Enclosing the natural occupation numbers of the As²⁺ ion

As²⁺ is a free ion. Ĥ is the Coulomb Hamiltonian of 3 electrons in all 22 aug-cc-pVDZ orbitals outside a frozen core of 28 electrons, where Hartree–Fock (ROHF) fills 4s² 4p¹. Its rounded integrals define a finite-basis problem, not the continuum one. Energies are in mEh, with totals counted from E(ROHF) = −2233.155 Eh. The spin-averaged Fock levels are 4s −1360, 4p −788/−637, 5s −303, 5p −229/−226, 4d −225/−218/−215, 6p 109/115, 6s 115 and 5d 285/296/300. Percentages are uncertified weights of vectors in excitations i → a of the ROHF determinant (only the largest are listed).

ψ is the lowest of 461 ²B₁u states (in D₂h), and n₁ ≥ … ≥ n₂₂ are the eigenvalues of its spin-summed one-electron density matrix. Given sharp floors L under its energy and β under the next level, bound them from the energies E and occupations of trial states φ: Ritz vectors in the Hartree–Fock determinant's Krylov spaces. Bounds are rounded outwards. Widths are taken from the printed bounds; other table entries, intermediate steps and diagnostics use unrounded values.

As an exception, sums of occupations come from their rounded bounds. The margin (±) from Weyl's inequality is rounded up.

The second ²B₁u level (87% 4p → 5p), rounded down, is β = 537. A verified Cholesky factorization of Ĥ − β plus a rank-one term proves that only ψ lies below it (this step needs the whole matrix, and is not timed below). A converged Temple bound gives L ≈ −54.052. By Eckart, the angle between φ and ψ has sin²θ ≤ (E − L)/(β − L). Half of any orbital's occupation is a probability, sin²α, and no measurement separates two states by more than their angle, so α moves by at most θ. By min–max this holds for each n_k.

Krylov 4 lies 0.13851 above L, so θ ≤ arcsin √(0.13851/591.052) ≈ 0.01531. Its n₃ = 0.0291 has α = 0.1210, so ψ's lies between 2 sin²(0.1210 − θ) and 2 sin²(0.1210 + θ), in [0.022, 0.037]. Its n₁ = 1.9292 has α = 1.3815, so ψ's lies between 2 sin²(1.3815 − θ) and 2 sin²(1.3815 + θ), in [1.917, 1.941]. Weyl's inequality with the trace distance gives only n₃ = 0.0291 ± 0.0307, which does not even prove it positive. The last column divides by the uncertified true n₃ = 0.0303.
φ | dimension | ms to find φ | E − L | θ ≤ | true θ (uncertified) | n₁ of φ | of ψ | n₃ of φ | of ψ | width/n₃
ROHF | 1 | <0.1 | 54.1 | 0.308 | 0.22 | 2 | [1.817, 2] | 0 | [0, 0.183] | 6.0
Krylov 2 | 2 | 0.9 | 7.99 | 0.117 | 0.084 | 1.9540 | [1.858, 1.998] | 0.0148 | [0, 0.081] | 2.7
Krylov 4 | 4 | 2 | 0.139 | 0.0154 | 0.010 | 1.9292 | [1.917, 1.941] | 0.0291 | [0.022, 0.037] | 0.50
Krylov 6 | 6 | 2 | 0.00388 | 0.00257 | 0.0017 | 1.9273 | [1.9253, 1.9292] | 0.0303 | [0.0290, 0.0316] | 0.086
Krylov 8 | 8 | 3 | 4.94×10⁻⁵ | 0.000290 | 0.00020 | 1.9271 | [1.92692, 1.92737] | 0.0303 | [0.03020, 0.03049] | 0.0096

With Krylov 8's θ ≤ 0.000290, the largest occupations are:
occupation | φ's natural orbital | in φ | α | in ψ
n₁ | 100% 4s | 1.92715 | 1.37876 | [1.92692, 1.92737]
n₂ | 100% 4p | 0.98797 | 0.77938 | [0.9873, 0.9886]
n₃, n₄ | 91% 4p | 0.03035 | 0.12349 | [0.03020, 0.03049]
n₅ | 55% 4d | 0.00836 | 0.06470 | [0.00828, 0.00844]
n₆, n₇ | 56% 4d | 0.00633 | 0.05631 | [0.00626, 0.00640]
n₈ | 76% 6p | 0.00137 | 0.02616 | [0.001338, 0.001399]
n₉ | 64% 6s | 0.00100 | 0.02241 | [0.000978, 0.001030]
n₁₀, n₁₁ | 59% 5d | 0.00031 | 0.01246 | [0.000296, 0.000326]

The weak occupations, from n₃ on and including those not shown, add up to [0.0842, 0.0855], while 3 less the others gives [0.0840, 0.0858]. Between 0.02 and 1.98, a common rule for choosing active orbitals, lie n₁ to n₄, and provably no others. Lowering L by 0.1 would widen n₃ to [0.024, 0.038], by 1 to [0.013, 0.054] and by 10 to [0, 0.126].